Raising a lower bound a few operators at a time: 6 electrons in 5 orbitals of formic anhydride with its C4–O5 bond stretched to 2.00 Å

Formic anhydride (C₂H₂O₃, SMILES O=COC=O, with its heavy atoms numbered from the left), with its C4–O5 bond stretched from 1.18 to 2.00 Å. It lies in the xy plane. We keep 6 electrons in 5 atom-centred combinations of RHF/6-31G orbitals, and freeze the other 32. They are 1 = sp(C4→O5), 2 = p(O5→C4), 3 = p(O5), 4 = pz(O5), 5 = pz(C4).

Let a_p and b_p remove an up and a down electron from orbital p, and E_pq = a_p†a_q + b_p†b_q. Then H = Σ h_pq E_pq + ½ Σ (pq|rs) (E_pq E_rs − δ_qr E_ps) is defined by these rounded integrals, with h_pq = h_qp and (pq|rs) = (qp|rs) = (rs|pq). Any others are set to zero. That can drop small repulsion integrals, apart from their mean field, which we add to h. With that and the rounding, this H is only a model of the active space. Energies are in millihartree.
h11 = −2436, h22 = −3408, h33 = −3312, h44 = −3317, h55 = −1844, h12 = −88, h13 = −1, h45 = −13
(11|11) = 723, (11|22) = 348, (11|33) = 315, (11|44) = 314, (11|55) = 557, (22|22) = 812, (22|33) = 714, (22|44) = 716, (22|55) = 262, (33|33) = 777, (33|44) = 702, (33|55) = 242, (44|44) = 782, (44|55) = 243, (55|55) = 581
(12|12) = 7, (13|13) = 2, (15|15) = 77, (23|23) = 41, (24|24) = 41, (34|34) = 39
(11|12) = 8, (11|45) = −2, (22|12) = −25, (22|45) = −5, (33|12) = −22, (33|45) = −6, (44|12) = −22, (44|45) = −7, (55|45) = −7
(12|45) = 2, (14|15) = 3, (15|24) = 5, (15|25) = 3

E₀ is the lowest energy of this finite-basis H for N↑ = 3 up and N↓ = 3 down electrons. Write u_p = a_p†a_p and d_p = b_p†b_p for the occupations. ⟨H⟩ is linear in the moments, the expectation values of normal-ordered products, which make up the reduced density matrices (RDMs). As H is real, we can take the state to be real, so that a product and its adjoint have the same moment. We also average every state over exchanging up and down, so that ⟨d1⟩ = ⟨u1⟩ and so on. Minimizing ⟨H⟩ over all values of the moments that meet a chosen set of necessary conditions is a semidefinite program, and gives a lower bound (the variational 2-RDM method, or bootstrap).

The N-representability conditions that we impose are:
- Sum rules: ⟨(N↑ − 3)X⟩ = ⟨(N↓ − 3)X⟩ = 0, where X is 1, a_p†a_q or b_p†b_q.
- Box bounds: a product of occupations has a moment between 0 and 1, and any other moment is within ±0.5.
- ⟨A†A⟩ ≥ 0 for each single operator A that is a product of one or two creators or annihilators.
- The square O†O has ⟨O†O⟩ ≥ 0 for every real combination O of the operators in a chosen basis, so that their moment matrix ⟨A†B⟩ is positive semidefinite. It has a block for each way of changing N↑ and N↓, up to exchanging them: a†a (with b†b and 1), a†b, aa, ba, a†a†, a†b†, a and a†. Complete blocks give the P (pair), Q (hole pair) and G (particle–hole) conditions.

This H is small enough to diagonalize, so we do that first. To make a trial state, we take the main kets of the exact lowest state, and optimize and round their amplitudes. This trial state, which we don't normalize, gives an upper bound. In its kets, pq creates the singlet pair a_p†b_q† + a_q†b_p†, and pp creates a_p†b_p†.
ψ = 50|11 33 44⟩ + 40|12 33 45⟩ + 31|12 33 44⟩ + 21|22 33 45⟩ + 17|11 33 45⟩ + 11|15 24 33⟩ − 9|11 22 33⟩ + 9|22 33 44⟩ + 6|22 33 55⟩ − 6|33 44 55⟩ + 4|12 33 55⟩
Its energy is U ≈ −10850.425. The orbitals hold 1.19, 0.82, 2.00, 1.39 and 0.60 electrons. By the gap we mean U minus the lower bound, and by a gain or loss a rise or fall of the lower bound. We also solve with complete blocks beforehand, and use that bound and E₀ to judge our progress and decide when to stop.

We start with the operators that come nearest to annihilating ψ, those whose ⟨A†A⟩ in ψ is under 0.1 times its average over all states with this number and spin:
Block a†a: a3†a1, a3†a2, a3†a4, a3†a5, b3†b1, b3†b2, b3†b4, b3†b5
Block a†b: a3†b1, a3†b2, a3†b3, a3†b4, a3†b5, a4†b5
Block aa: a2a1, a5a4
Block ba: b5a5
Block a†a†: a1†a3†, a2†a3†, a3†a4†, a3†a5†
Block a†b†: a1†b3†, a2†b3†, a3†b1†, a3†b2†, a3†b3†, a3†b4†, a3†b5†, a4†b3†, a4†b4†, a5†b3†
Block a†: a3†
The bound is then −12131.

At each step we look for single operators or small groups that would rule out the current minimizer, and shortlist them, mainly by cheap estimates that use ψ. We try each candidate by solving again, and keep the one that raises the bound most per operator. Those that we show or work through are picked afterwards: the winner, and a sample that favours large gains and violations. Choices are made before rounding, and ties or very near ties are broken arbitrarily. Gains, losses and computed bounds follow from the rounded gaps, so a very small gain or loss shows as zero. Moments, matrix entries, weights and other diagnostics are each rounded from unrounded values, so they can disagree in the last digits, or show as zero when small. Numbers are computed in floating point unless they are called proved. Proved bounds are rounded outwards, and the windows between them come from the printed numbers. By the minimizer we mean the optimal moments, taken near their analytic centre if they aren't unique.

In tables, O combines the new operators, and perhaps some already in the basis, so that its square has a negative average at the minimizer.

Steps 1 and 2, showing only what we keep:
step | gap | add | O | ⟨O†O⟩ | in ψ | gain
1 | 1281 | a2†b2† | a2†b2† + a3†b3† | −1.0 | 0.28 | 82
2 | 1199 | b1a1 | b1a1 + b5a5 | −1.0 | 0.23 | 77

The dual solution is a certificate: it writes ⟨H⟩ as the bound plus nonnegative terms, such as weighted squares. A term's slack is its value in ψ, so the slacks add up to the gap and show where the bound, or ψ, falls short. In a tight certificate, an operator's square can therefore have a large weight only if the operator nearly annihilates ψ. A certificate's split into squares isn't unique, so squares that we quote in different places can come from different splits.

Step 3. The gap is 1122. We try 29 candidates, and show 7.
Terms with most slack, taking at most one from each block: the square of a1†a5† with weight 698 has 191; the square of a1†b5† with weight 637 has 138.
The off-diagonal moments that lower the minimizer's energy most, relative to ψ, are ⟨a1†b5†b1a5⟩ = −0.5 (−0.06 in ψ; coefficient 154 in ⟨H⟩, counting every term with this moment), ⟨a2†b4†b2a4⟩ = −0.5 (−0.06 in ψ; coefficient 82 in ⟨H⟩), ⟨a1†a2⟩ = 0.5 (0.40 in ψ; coefficient −352 in ⟨H⟩) and ⟨d2a1†a2⟩ = 0.5 (0.16 in ψ; coefficient −100 in ⟨H⟩).
Gains from some candidates: d2 → 0; a2†b1 → 10; a4a3 and a5a3 → 15; b5a1 and b1a5 → 77; a1†b1† → 9; a1†b1† and a1†b2† → 41; a1†b1† and a2†b1† → 41.
A larger group can help where its members can't. So when progress is slow, we may also add many of a block's operators at once, and repeatedly drop those that the certificate needs least. Of the groups along the way that are small enough for one step (never over 14) and keep over 15% of the gain that the pruning starts with, we take the one that gains most per operator. Blocks that are hardly violated or lack fewer than four operators are left out. A dash means that the operators added gain too little to be worth pruning, or that pruning left no such group.
block | lowest eigenvalue if complete | missing operators | gain from all | group left by pruning | its gain | per operator
a†a | −4.0 | 43 | 1093 | 1, u1, u5, d1, b2†b1, d5 | 715 | 119
a†b | −1.7 | 19 | 411 | a1†b1, a1†b2, a1†b3, a2†b1, a2†b3, a5†b5 | 209 | 35
aa | −0.91 | 8 | 112 | a3a1, a4a1, a5a1, a3a2, a4a2, a5a2, a4a3, a5a3 | 112 | 14
ba | −1.4 | 23 | 217 | b5a1, b1a3, b2a3, b1a4, b2a4, b1a5 | 93 | 16
a†a† | −0.87 | 6 | 234 | a1†a4†, a1†a5†, a2†a4†, a2†a5† | 232 | 58
a†b† | −2.2 | 14 | 554 | a1†b1†, a1†b2†, a4†b1†, a4†b2†, a5†b1†, a5†b2† | 347 | 58
a | −0.12 | 5 | 0 | – | – | –
a† | −0.40 | 4 | 17 | – | – | –
We keep the constant, u1, u5, d1, b2†b1 and d5.

Steps 4 to 9, showing only what we keep:
step | gap | add | O | ⟨O†O⟩ | in ψ | gain
4 | 407 | b1†b2 | u5 − b1†b2 + 0.7 d1 − 0.6 b2†b1 | −0.75 | 0.42 | 110
5 | 297.3 | a4†a5 | a4†a5 − 0.7 d5 + 0.6 b1†b2 | −1.2 | 0.52 | 42.6
6 | 254.7 | b5a1, b1a5 | b5a1 + b1a5 | −0.82 | 0.11 | 57.3
7 | 197.4 | a1†a2 | a1†a2 + 0.8 a4†a5 + 0.7 b1†b2 − 0.7 | −1.4 | 0.59 | 22.6
8 | 174.8 | d2 | a1†a2 − d2 − 0.9 a4†a5 | −0.65 | 0.84 | 17.9
9 | 156.9 | a5†a4 | a5†a4 − 0.9 a1†a2 − 0.9 u5 + 0.5 d2 | −0.49 | 0.43 | 13.3

Step 10. The gap is 143.6. We try 31 candidates, and show 8.
Terms with most slack: 82(0.5 + ⟨a2†b4†b2a4⟩) has 36; the square of d1 + 0.62 u1 + 0.6 u5 − 1.37 + … with weight 535 has 15.
(a) The minimizer has ⟨a1†b1†b3a3⟩ = −0.5 (0.00 in ψ; coefficient 4 in ⟨H⟩), ⟨u3d3⟩ = 0.36 (1.00 in ψ), ⟨u1⟩ = 0.60, ⟨u3⟩ = 0.68 and ⟨u1d1⟩ = 0.27. For O = a3†b3† + 0.9 a1†b1†,
⟨O†O⟩ = [1 − 2⟨u3⟩ + ⟨u3d3⟩] + 0.81[1 − 2⟨u1⟩ + ⟨u1d1⟩] + 1.8⟨a1†b1†b3a3⟩ = 0.00 + 0.06 − 0.90 = −0.84, against 0.074 in ψ.
Adding a1†b1† would constrain ⟨a1†b1†b3a3⟩, whose box-bound term has slack 2. It gains 2.2. The new minimizer satisfies this square mainly by moving ⟨a1†b1†b3a3⟩ from −0.5 to 0.00.
(b) The minimizer has ⟨a1†b4†b2a5⟩ = −0.5 (0.05 in ψ; coefficient 20 in ⟨H⟩), ⟨u5⟩ = 0.37, ⟨u1d2⟩ = 0.36 and ⟨u4d5⟩ = 0.37. For O = a4†b5 − 0.8 a2†b1,
⟨O†O⟩ = [⟨u5⟩ − ⟨u4d5⟩] + 0.64[⟨u1⟩ − ⟨u1d2⟩] + 1.6⟨a1†b4†b2a5⟩ = 0.00 + 0.15 − 0.80 = −0.65, against 0.29 in ψ.
Adding a2†b1 would constrain ⟨a1†b4†b2a5⟩, whose box-bound term has slack 11. It gains 7.9.
(c) The minimizer has ⟨a2†b4†b2a4⟩ = −0.5 (−0.06 in ψ; coefficient 82 in ⟨H⟩), ⟨u2u4⟩ = 0.54 (0.27 in ψ), ⟨u2⟩ = 0.56, ⟨u1u5⟩ = 0.19 and ⟨a1†a4†a5a2⟩ = 0.40. For O = b4†b2 + 0.9 a4†a2 + 0.7 a5†a1,
⟨O†O⟩ = 1.81[⟨u2⟩ − ⟨u2u4⟩] + 0.49[⟨u1⟩ − ⟨u1u5⟩] + 1.8⟨a2†b4†b2a4⟩ + 1.4⟨a1†b4†b2a5⟩ − 1.26⟨a1†a4†a5a2⟩ = 0.04 + 0.20 − 0.90 − 0.70 − 0.50 = −1.86, against 0.17 in ψ.
Adding a4†a2, a5†a1 and b4†b2 would constrain ⟨a2†b4†b2a4⟩ and ⟨a1†b4†b2a5⟩, whose box-bound terms have slack 36 + 11 = 47. They gain 48.5, though none of them helps alone.
Gains from other candidates: a1†a3 → 1.9; a4†a2, b1†b5 and b4†b2 → 42.0; u4 → 6.9; b1a2 → 5.4; a4†b5† → 3.4.
We keep a4†a2, a5†a1 and b4†b2. The new certificate has a5†a1 in the square of a4†a2 + 0.84 b4†b2 + 0.24 a5†a1, with weight 49, and its cross terms with a5†a1 supply all of the coefficient 20 of ⟨a1†b4†b2a5⟩ in ⟨H⟩.

Step 11. The gap is 95.1. We try 31 candidates, and show 8.
Slack in each block or other part of the certificate, leaving out any that rounds to zero: box bounds 36, single operators 5, a†a 36, ba 13, a†b† 5.
Terms with most slack: the square of d1 + 0.6 u1 + 0.6 u5 − 1.41 + … with weight 565 has 14; 20(0.5 + ⟨a1†b2†b4a5⟩) has 11.
(a) The minimizer has ⟨a1†b1†b3a3⟩ = −0.5 (0.00 in ψ; coefficient 4 in ⟨H⟩), ⟨u3d3⟩ = 0.65 (1.00 in ψ), ⟨u1⟩ = 0.61, ⟨u3⟩ = 0.82 and ⟨u1d1⟩ = 0.29. For O = a3†b3† + 0.9 a1†b1†,
⟨O†O⟩ = [1 − 2⟨u3⟩ + ⟨u3d3⟩] + 0.81[1 − 2⟨u1⟩ + ⟨u1d1⟩] + 1.8⟨a1†b1†b3a3⟩ = 0.01 + 0.06 − 0.90 = −0.83, against 0.074 in ψ.
Adding a1†b1† gains 2.2.
(b) The minimizer has ⟨a1†b2†b4a5⟩ = −0.5 (0.04 in ψ; coefficient 20 in ⟨H⟩), ⟨u2⟩ = 0.55, ⟨u5⟩ = 0.34, ⟨u1u5⟩ = 0.13 and ⟨u2u4⟩ = 0.33. For O = a4†a2 + b1†b5,
⟨O†O⟩ = [⟨u2⟩ − ⟨u2u4⟩] + [⟨u5⟩ − ⟨u1u5⟩] + 2⟨a1†b2†b4a5⟩ = 0.22 + 0.21 − 1.00 = −0.57, against 0.35 in ψ.
Adding b1†b5 gains 10.5.
Gains from other candidates: a1†a5 → 9.8; u3 → 2.9; b2†b4 → 3.8; b4†b1 → 4.3; a1†b5, a2†b5 and a4†b1 → 14.9; b1a2 → 5.3.
We keep b1†b5, which moves an electron from pz(C4) to sp(C4→O5). The new certificate has b1†b5 in the square of a4†a2 + 0.83 b4†b2 + 0.24 a5†a1 + 0.2 b1†b5 + …, with weight 49, and its cross terms with b1†b5 supply all of the coefficient 20 of ⟨a1†b2†b4a5⟩ in ⟨H⟩.

Step 12. The gap is 84.6. We try 32 candidates, and show 14.
(a) The minimizer has ⟨a1†b1†b5a4⟩ = −0.5 (−0.01 in ψ; coefficient 12 in ⟨H⟩), ⟨a1†b2†b5a5⟩ = −0.5 (−0.01 in ψ; coefficient 12 in ⟨H⟩), ⟨u1⟩ = 0.61, ⟨u2⟩ = 0.55, ⟨u5⟩ = 0.35, ⟨u1d4⟩ = 0.53, ⟨u1d5⟩ = 0.19, ⟨u2d5⟩ = 0.27 and ⟨a1†b5†b4a2⟩ = 0.08. For O = a1†b5 − 0.8 a4†b1 − 0.7 a5†b2,
⟨O†O⟩ = [⟨u5⟩ − ⟨u1d5⟩] + 0.64[⟨u1⟩ − ⟨u1d4⟩] + 0.49[⟨u2⟩ − ⟨u2d5⟩] + 1.6⟨a1†b1†b5a4⟩ + 1.4⟨a1†b2†b5a5⟩ − 1.12⟨a1†b5†b4a2⟩ = 0.16 + 0.05 + 0.14 − 0.80 − 0.70 − 0.09 = −1.24, against 0.25 in ψ.
Adding a1†b5, a4†b1 and a5†b2 gains 9.4, though none of them helps alone.
(b) The minimizer has ⟨a1†b5†b2a5⟩ = −0.5 (0.00 in ψ; coefficient 12 in ⟨H⟩), ⟨u1u4⟩ = 0.47, ⟨u1u5⟩ = 0.14, ⟨u2u5⟩ = 0.22 and ⟨a1†a2†a5a4⟩ = 0.01. For O = a1†a5 + 0.7 b2†b5 + 0.7 b4†b1,
⟨O†O⟩ = [⟨u5⟩ − ⟨u1u5⟩] + 0.49[⟨u5⟩ − ⟨u2u5⟩] + 0.49[⟨u1⟩ − ⟨u1u4⟩] + 1.4⟨a1†b5†b2a5⟩ + 1.4⟨a1†b1†b5a4⟩ + 0.98⟨a1†a2†a5a4⟩ = 0.21 + 0.06 + 0.07 − 0.70 − 0.70 + 0.01 = −1.05, against 0.31 in ψ.
Adding a1†a5, b2†b5 and b4†b1 gains 24.2, and separately they gain 0.2, 5.5 and 4.5.
(c) The minimizer has ⟨a1†b1†b3a3⟩ = −0.5 (0.00 in ψ; coefficient 4 in ⟨H⟩) and ⟨u3d3⟩ = 0.69 (1.00 in ψ). For A = a3†b3† and B = a1†b1†,
⟨A†A⟩ = 1 − 2⟨u3⟩ + ⟨u3d3⟩ = 0
⟨A†B⟩ = ⟨a1†b1†b3a3⟩ = −0.5, ⟨B†B⟩ = 1 − 2⟨u1⟩ + ⟨u1d1⟩ = 0.08
So O = A + 0.9B has ⟨O†O⟩ = −0.84, against 0.074 in ψ.
Adding a1†b1† gains 2.2.
Gains from other candidates: a1†a5 and b2†b5 → 13.5; a4†a1 → 5.7; b1†b3 → 1.3; b2†b5 → 5.5; d4 → 2.9; a1†b3 → 1.1; b2a1 → 5.3; b2a1 and b1a2 → 5.3; b4a1 → 3.7; b1a2 → 5.3; b5a4 → 2.5.
We keep a1†a5, b2†b5 and b4†b1.

If a square averages to −v at the minimizer, forcing it up to zero should raise the bound by about kv²/2, where k is its stiffness. A new operator often gains more than that, since it allows other squares too. One extra solve gives the stiffness of every square: 1/k = gᵀ(∇²Φ)⁻¹g, where g is the gradient of that average with respect to the independent moments, and Φ = −μ Σ log det is the interior-point solver's barrier, summed over the blocks and scalar inequalities, at the central path's point with μ = gap/200. These estimates can be a poor guide, so we leave them out at steps where box bounds account for much of the gap.

Step 13. The gap is 60.4. We try 29 candidates, and show 8.
Slack by part: box bounds 2, single operators 4, a†a 39, ba 10, a†b† 5.
Terms with most slack: the square of d1 + 0.57 b2†b1 + 0.57 u1 − 1.38 + … with weight 546 has 15; the square of b5a1 + b1a5 with weight 64 has 7.
(a) The minimizer has ⟨a1†b1†b3a3⟩ = −0.5 (0.00 in ψ; coefficient 4 in ⟨H⟩), ⟨u1⟩ = 0.61, ⟨u3⟩ = 0.84 and ⟨u1d3⟩ = 0.45. For O = a3†b1 − 0.8 a1†b3,
⟨O†O⟩ = [⟨u1⟩ − ⟨u1d3⟩] + 0.64[⟨u3⟩ − ⟨u1d3⟩] + 1.6⟨a1†b1†b3a3⟩ = 0.16 + 0.25 − 0.80 = −0.39, against 0.26 in ψ.
Adding a1†b3 would give the enlarged matrix the lowest eigenvalue −0.25, whose eigenvector's square has stiffness 54, which suggests a gain of 1.7. It gains 1.1.
(b) The minimizer has ⟨u3d3⟩ = 0.68 (1.00 in ψ) and ⟨u1d1⟩ = 0.29. For O = a3†b3† + 0.9 a1†b1†,
⟨O†O⟩ = [1 − 2⟨u3⟩ + ⟨u3d3⟩] + 0.81[1 − 2⟨u1⟩ + ⟨u1d1⟩] + 1.8⟨a1†b1†b3a3⟩ = 0.00 + 0.06 − 0.90 = −0.84, against 0.074 in ψ.
Adding a1†b1† would give eigenvalue −0.51 and stiffness 45, so we expect 5.9. It gains 2.2.
(c) The minimizer has ⟨d2a1†a2⟩ = 0.279 (0.16 in ψ; coefficient −100 in ⟨H⟩), ⟨a1†b2†b1a2⟩ = 0.02 (0.29 in ψ; coefficient 14 in ⟨H⟩), ⟨u1u2⟩ = 0.154 (0.02 in ψ), ⟨u2⟩ = 0.543, ⟨a1†a2⟩ = 0.343 and ⟨a1†b1†b2a2⟩ = −0.03. For O = d2 − 0.7 a1†a2 − 0.7 b2†b1 − 0.5 a2†a1,
⟨O†O⟩ = ⟨u2⟩ + 0.49[⟨u2⟩ − ⟨u1u2⟩] + 0.74[⟨u1⟩ − ⟨u1u2⟩] − 2.4⟨d2a1†a2⟩ − 1.4⟨a1†a2⟩ + 0.98⟨a1†b1†b2a2⟩ + 0.7⟨a1†b2†b1a2⟩ = 1.071 (diagonal) − 1.165 (cross terms) = −0.094, against 0.41 in ψ.
Adding a2†a1 would give eigenvalue −0.087 and stiffness 290, so we expect 1.1. It gains 5.0.
Gains from other candidates: a1†a3 → 1.3; u4 → 3.7; b5a2 → 4.0; b1a4 and b2a5 → 5.2; b2a5 → 4.0.
We keep a2†a1, which moves an electron from sp(C4→O5) to p(O5→C4). The new certificate has a2†a1 in the square of u1 + 0.82 d1 + 0.37 a2†a1 − 1.68 + …, with weight 246, and its cross terms with a2†a1 supply −307 of the coefficient −352 of ⟨a1†a2⟩ in ⟨H⟩.

Step 14. The gap is 55.4. We try 30 candidates, and show 13.
(a) The minimizer has ⟨d5a4†a5⟩ = 0.18 (0.04 in ψ; coefficient −28 in ⟨H⟩), ⟨u4d5⟩ = 0.34 (0.28 in ψ), ⟨u5⟩ = 0.34 and ⟨u5d5⟩ = 0.02. For O = a4†b5 + 0.5 a5†b5,
⟨O†O⟩ = [⟨u5⟩ − ⟨u4d5⟩] + 0.25[⟨u5⟩ − ⟨u5d5⟩] − ⟨d5a4†a5⟩ = 0.000 + 0.080 − 0.180 = −0.100, against 0.054 in ψ.
Adding a5†b5 would give eigenvalue −0.086 and stiffness 330, so we expect 1.2. It gains 0.0. The new minimizer satisfies this square mainly by moving ⟨u4d5⟩ from 0.34 to 0.24.
(b) The minimizer has ⟨d4a1†a2⟩ = 0.105 (0.28 in ψ; coefficient −88 in ⟨H⟩), ⟨u1u2⟩ = 0.155 (0.02 in ψ), ⟨u1⟩ = 0.600, ⟨u4⟩ = 0.668, ⟨u5⟩ = 0.343, ⟨u4u5⟩ = 0.011, ⟨a1†a2⟩ = 0.350, ⟨a4†a5⟩ = 0.361 and ⟨a1†b4†b5a2⟩ = 0.289. For O = a4†a5 − 0.8 u4 − 0.8 b2†b1 + 0.5,
⟨O†O⟩ = [⟨u5⟩ − ⟨u4u5⟩] + 0.64⟨u4⟩ + 0.64[⟨u1⟩ − ⟨u1u2⟩] + 0.25 − 0.6⟨a4†a5⟩ − 1.6⟨a1†b4†b5a2⟩ + 1.28⟨d4a1†a2⟩ − 0.8⟨u4⟩ − 0.8⟨a1†a2⟩ = 1.294 (diagonal) − 1.359 (cross terms) = −0.065, against 0.23 in ψ.
Adding u4 would give eigenvalue −0.13 and stiffness 150, so we expect 1.3. It gains 5.4.
Gains from other candidates: b1†b4 → 1.0; b5†b2 → 0.4; a1†b3 → 1.0; b5a2 → 5.0; b5a4 → 4.9; b2a5 → 5.0; b4a5 → 4.9; a1†a2† → 0.3; a1†a5†, a2†a4† and a2†a5† → 2.9; a1†b1† → 2.5; a4†b5† → 1.4.
We keep u4, which counts the up electrons in pz(O5). The new certificate has u4 in the square of u4 − 0.75 d1 − 0.75 d5 + 0.72 + …, with weight 60.

Step 15. The gap is 50.0. We try 29 candidates.
Off the diagonal, the energy is lowered most by ⟨a1†b5†b1a5⟩ = −0.18 (−0.06 in ψ; coefficient 154 in ⟨H⟩), ⟨a2†b4†b2a4⟩ = −0.18 (−0.06 in ψ; coefficient 82 in ⟨H⟩) and ⟨a2†b3†b2a3⟩ = −0.06 (0.00 in ψ; coefficient 82 in ⟨H⟩).
As a check, we then solve for each operator not yet in block a†a, with these gains: a1†a3 → 1.6; a1†a4 → 0.0; u2 → 1.1; a2†a3 → 0.1; a2†a4 → 1.2; a2†a5 → 0.3; u3 → 1.1; a4†a1 → 0.1; a4†a3 → 0.0; a5†a2 → 0.0; a5†a3 → 0.0; b1†b3 → 1.6; b1†b4 → 0.8; b2†b3 → 0.1; b2†b4 → 0.9; d3 → 0.6; b4†b3 → 0.0; d4 → 0.6; b4†b5 → 0.9; b5†b1 → 2.3; b5†b2 → 1.1; b5†b3 → 0.0; b5†b4 → 0.7.
And for each not yet in block ba: b2a1 → 0.1; b3a1 → 0.0; b4a1 → 0.0; b1a2 → 0.1; b2a2 → 0.0; b3a2 → 0.0; b4a2 → 0.0; b5a2 → 5.5; b1a3 → 0.0; b2a3 → 0.0; b3a3 → 0.2; b4a3 → 0.0; b5a3 → 0.0; b1a4 → 0.0; b2a4 → 0.0; b3a4 → 0.0; b4a4 → 0.0; b5a4 → 4.3; b2a5 → 5.5; b3a5 → 0.0; b4a5 → 4.3.
The best of these is also the best of our candidates. We keep b5a2, which takes a pair from p(O5→C4) and pz(C4). To see why b5a1 and b5a2 go together, note that b5a1|11 33 45⟩ = b5a2|12 33 45⟩. These kets have amplitudes 17 and 40 in ψ, so they cancel in b5a1 − 0.42 b5a2. Its square averages to 0.049 in ψ, against 0.11 for b5a1 alone. The new certificate has b5a2 in the square of b5a1 + 0.82 b1a5 − 0.47 b5a2, with weight 47.

Step 16. The gap is 44.5. We try 30 candidates, and show 6.
add | lowest eigenvector of the enlarged matrix | eigenvalue −v | eigenvector's square in ψ | k | kv²/2 | gain
u2 | 0.5 u2 + 0.4 a4†a5 + 0.4 a1†a2 − 0.4 d5 + … | −0.036 | 0.057 | 1100 | 0.7 | 0.9
a2†a4 | 0.6 a1†a5 + 0.5 b1†b5 + 0.4 a4†a2 + 0.3 a2†a4 + … | −0.023 | 0.031 | 95 | <0.1 | 0.8
b1†b3 | 0.8 a3†a1 + 0.6 b1†b3 + 0.1 b3†b1 − 0.07 a4†a5 + … | −0.32 | 0.14 | 82 | 4.2 | 1.6
a1†b3 | 0.8 a3†b1 − 0.6 a1†b3 + 0.04 a4†b5 − 0.04 a3†b3 + … | −0.34 | 0.14 | 76 | 4.4 | 1.6
b5a4 | 0.9 b5a5 − 0.4 b5a4 + 0.2 b1a1 | −0.10 | 0.036 | 1100 | 5.5 | 5.0
a1†b1† | 0.7 a3†b3† + 0.7 a1†b1† + 0.05 a2†b2† + … | −0.46 | 0.050 | 81 | 8.6 | 2.0
We keep b5a4, which takes a pair from pz(O5) and pz(C4). The new certificate has b5a4 in the square of b5a5 + 0.26 b1a1 − 0.09 b5a4, with weight 236.

Step 17. The gap is 39.5. We try 30 candidates, and show 8.
Terms with most slack: the square of d1 + 0.75 u1 + 0.7 u5 − 1.36 + … with weight 450 has 8; the square of a1†a2† with weight 314 has 4.4; the square of a3†b3† + 0.89 a4†b4† + 0.54 a2†b2† + … with weight 82 has 4.1.
add | eigenvector | −v | in ψ | k | kv²/2 | gain
a1†a4 | 0.6 b1†b5 + 0.5 a1†a4 − 0.5 a3†a5 + 0.3 b2†b5 + … | −0.084 | 0.088 | 11 | <0.1 | 0.1
a2†a4, b1†b4, b2†b4 | 0.5 b1†b4 + 0.5 b2†b4 + 0.4 a1†a5 + 0.3 a2†a4 + … | −0.20 | 0.029 | 11 | 0.2 | 6.2
b1†b3 | 0.8 a3†a1 + 0.6 b1†b3 + 0.1 a5†a4 − 0.1 u5 + … | −0.32 | 0.15 | 65 | 3.3 | 1.4
b5†b1 | 0.6 b4†b1 + 0.4 a5†a1 + 0.4 b5†b1 + 0.4 a4†a2 + … | −0.081 | 0.066 | 410 | 1.3 | 2.5
a1†b3 | 0.8 a3†b1 − 0.6 a1†b3 − 0.07 a3†b3 + … | −0.32 | 0.15 | 85 | 4.4 | 1.4
b1a4 | 0.8 b5a1 − 0.4 b5a2 + 0.3 b1a4 + 0.2 b1a5 | −0.015 | 0.051 | 300 | <0.1 | 0.1
a4†a5† | 0.9 a2†a3† − 0.5 a4†a5† − 0.1 a1†a3† | −0.019 | 0.0037 | 150 | <0.1 | 0.0
a1†b1† | 0.7 a3†b3† + 0.7 a1†b1† + 0.08 a2†b2† + 0.05 a1†b3† + … | −0.47 | 0.056 | 88 | 10 | 2.1
We keep b5†b1, which moves an electron from sp(C4→O5) to pz(C4). The new certificate has b5†b1 in the square of b1†b5 + 0.82 a1†a5 + 0.56 b2†b5 + 0.44 a4†a2 + 0.35 b5†b1 + …, with weight 41, and its cross terms with b5†b1 supply 12 of the coefficient 20 of ⟨a1†b4†b2a5⟩ in ⟨H⟩.

Step 18. The gap is 37.0. We try 29 candidates, and show 8.
Off the diagonal, the energy is lowered most by ⟨a2†b4†b2a4⟩ = −0.21 (−0.06 in ψ; coefficient 82 in ⟨H⟩), ⟨a1†b5†b1a5⟩ = −0.11 (−0.06 in ψ; coefficient 154 in ⟨H⟩), ⟨a1†b1†b5a5⟩ = −0.07 (−0.03 in ψ; coefficient 154 in ⟨H⟩) and ⟨a2†b3†b2a3⟩ = −0.07 (0.00 in ψ; coefficient 82 in ⟨H⟩).
add | eigenvector | −v | in ψ | k | kv²/2 | gain
a1†a3 | 0.8 b3†b1 + 0.6 a1†a3 + 0.2 a4†a5 + 0.08 a3†a1 + … | −0.32 | 0.15 | 75 | 3.8 | 1.5
u2 | 0.5 u2 + 0.4 a4†a5 + 0.4 d2 + 0.4 a1†a2 + … | −0.029 | 0.034 | 1500 | 0.6 | 0.8
u3 | 0.5 u3 − 0.5 b1†b2 − 0.4 a4†a5 − 0.3 a1†a2 + … | −0.029 | 0.083 | 910 | 0.4 | 0.8
a4†a1 | 0.5 b4†b1 + 0.5 a4†a1 + 0.4 a5†a1 + 0.4 b5†b1 + … | −0.057 | 0.072 | 4.5 | <0.1 | 0.0
b1†b3 | 0.8 a3†a1 + 0.6 b1†b3 + 0.1 a5†a4 − 0.08 u5 + … | −0.32 | 0.14 | 73 | 3.7 | 1.5
a1†b3 | 0.8 a3†b1 − 0.6 a1†b3 − 0.06 a3†b3 + … | −0.33 | 0.14 | 96 | 5.2 | 1.5
b1a2 | 0.8 b5a5 + 0.4 b1a1 − 0.3 b1a2 − 0.05 b5a4 | −0.029 | 0.0070 | 310 | 0.1 | 0.4
a1†b1† | 0.7 a3†b3† + 0.7 a1†b1† + 0.09 a2†b2† + 0.03 a1†b3† + … | −0.47 | 0.058 | 95 | 10 | 2.1
We keep a1†b1†, which puts a pair into sp(C4→O5).

Step 19. The gap is 34.9. We try 30 candidates, and show 10.
(a) The minimizer has ⟨a1†b1†b2a2⟩ = −0.060 (0.10 in ψ; coefficient 14 in ⟨H⟩), ⟨u2⟩ = 0.507 (0.41 in ψ), ⟨u1⟩ = 0.614, ⟨u1d1⟩ = 0.30, ⟨u1d2⟩ = 0.37, ⟨u2d2⟩ = 0.11, ⟨a1†a2⟩ = 0.353, ⟨d1a1†a2⟩ = 0.24 and ⟨d2a1†a2⟩ = 0.18. For O = a2†b2† + 0.9 a1†b1† + 0.8 a1†b2†,
⟨O†O⟩ = [1 − 2⟨u2⟩ + ⟨u2d2⟩] + 0.81[1 − 2⟨u1⟩ + ⟨u1d1⟩] + 0.64[1 − ⟨u1⟩ − ⟨u2⟩ + ⟨u1d2⟩] + 1.8⟨a1†b1†b2a2⟩ + 1.6[⟨d2a1†a2⟩ − ⟨a1†a2⟩] + 1.44[⟨d1a1†a2⟩ − ⟨a1†a2⟩] = 0.10 + 0.06 + 0.16 − 0.11 − 0.28 − 0.16 = −0.23, against 0.12 in ψ.
Adding a1†b2† would give eigenvalue −0.095 and stiffness 81, so we expect 0.4. It gains 1.5.
(b) The minimizer has ⟨a4†b5†b4a5⟩ = 0 (0.27 in ψ; coefficient 0 in ⟨H⟩), ⟨u5⟩ = 0.299, ⟨u1u2⟩ = 0.121, ⟨u4u5⟩ = 0.008, ⟨u1a4†a5⟩ = 0.202, ⟨d1a4†a5⟩ = 0.207, ⟨a1†a4†a5a2⟩ = 0.227 and ⟨a1†b4†b5a2⟩ = 0.192. For O = a4†a5 + 0.9 b4†b5 − 0.8 a2†a1 − 0.6 u1,
⟨O†O⟩ = 1.81[⟨u5⟩ − ⟨u4u5⟩] + 0.64[⟨u1⟩ − ⟨u1u2⟩] + 0.36⟨u1⟩ + 1.8⟨a4†b5†b4a5⟩ − 1.6⟨a1†a4†a5a2⟩ − 1.2⟨u1a4†a5⟩ − 1.44⟨a1†b4†b5a2⟩ − 1.08⟨d1a4†a5⟩ = 1.063 (diagonal) − 1.106 (cross terms) = −0.043, against 0.46 in ψ.
Adding b4†b5 would give eigenvalue −0.12 and stiffness 3.8, so we expect less than 0.1. It gains 0.5.
Gains from other candidates: u2 → 0.7; u3 → 0.7; a2†b1 → 0.7; b2a1 and b1a2 → 0.4; b1a2 → 0.4; a1†b4†, a2†b4† and a4†b2† → 3.4; a4†b5† → 1.3; a5†b4† → 1.3.
We keep a1†b2†, which puts a pair into sp(C4→O5) and p(O5→C4).

Steps 20 to 22, showing only what we keep:
step | gap | add | O | ⟨O†O⟩ | in ψ | gain
20 | 33.4 | a5†b4† | a4†b4† + 0.3 a5†b4† − 0.2 a1†b2† | −0.032 | 0.016 | 1.2
21 | 32.2 | b2†b4 | b2†b5 + 0.8 a1†a5 − 0.8 b2†b4 | −0.079 | 0.15 | 1.6
22 | 30.6 | a2†a4, b1†b4 | b2†b4 + 0.8 b1†b4 − 0.8 b2†b5 + 0.5 a2†a4 | −0.20 | 0.11 | 3.6

With 33 operators added, the bound is −10877.42 and the gap is 26.99. We stop here to keep the program small.

To judge what completing one block would gain, we can add up kv²/2 over the negative eigenvectors that it would have at the last minimizer:
block | lowest eigenvalue | Σ kv²/2 | gain
a†a | −0.15 | 0.30 | 4.37
a†b | −0.13 | 0.15 | 6.32
aa | 0.013 | 0 | 0.00
ba | −0.13 | 0.06 | 3.59
a†a† | −0.011 | 0.05 | 0.63
a†b† | −0.16 | 0.07 | 4.38
Completing every block, which gives all of P, Q and G, would leave a gap of 14.36. Adding the T1 and T2 conditions as well, ⟨O†O + OO†⟩ ≥ 0 for every cubic O, would leave 3.36.

The sum-of-squares certificate for the conditions that we chose, rounded to rational numbers and verified in exact arithmetic, proves E₀ ≥ −10877.42. These are some of its main squares:
weight | operator | slack
425 | d1 + 0.79 u1 + 0.76 u5 − 1.44 + … | 7.1
56 | b4†b2 + 0.54 a4†a2 − 0.42 b4†b1 + 0.39 b2†b4 + … | 2.2
54 | a1†a5 + 0.73 b1†b5 + 0.43 b2†b5 + 0.32 a2†a4 + … | 1.2
36 | a4†a5 + 0.9 b1†b2 + 0.8 d2 − 0.81 + … | 2.1
24 | b2†b4 − 0.91 b2†b5 + 0.78 b1†b4 + 0.23 a2†a4 + … | 1.8
21 | u5 + 0.7 b2†b1 − 0.65 d2 + 0.55 u4 + … | 2.1
Note that b4†b2|22 33 45⟩ = b4†b1|12 33 45⟩. These kets have amplitudes 21 and 40 in ψ, so they cancel in b4†b2 − 0.53 b4†b1. Its square averages to 0.061 in ψ, against 0.14 for b4†b2 alone.
Note that b1†b5|22 33 45⟩ = −b2†b5|12 33 45⟩. These kets have amplitudes 21 and 40 in ψ, so they cancel in b1†b5 + 0.53 b2†b5. Its square averages to 0.056 in ψ, against 0.13 for b1†b5 alone.
Note that b1†b4|12 33 44⟩ = −b2†b4|11 33 44⟩. These kets have amplitudes 31 and 50 in ψ, so they cancel in b1†b4 + 0.62 b2†b4. Its square averages to 0.11 in ψ, against 0.29 for b1†b4 alone.

With the trial state, we have proved −10877.42 ≤ E₀ ≤ −10850.42, a window of 27.00. Our earlier diagonalization gave E₀ ≈ −10852.01, so the lower bound is off by 25.41 and the upper by 1.59.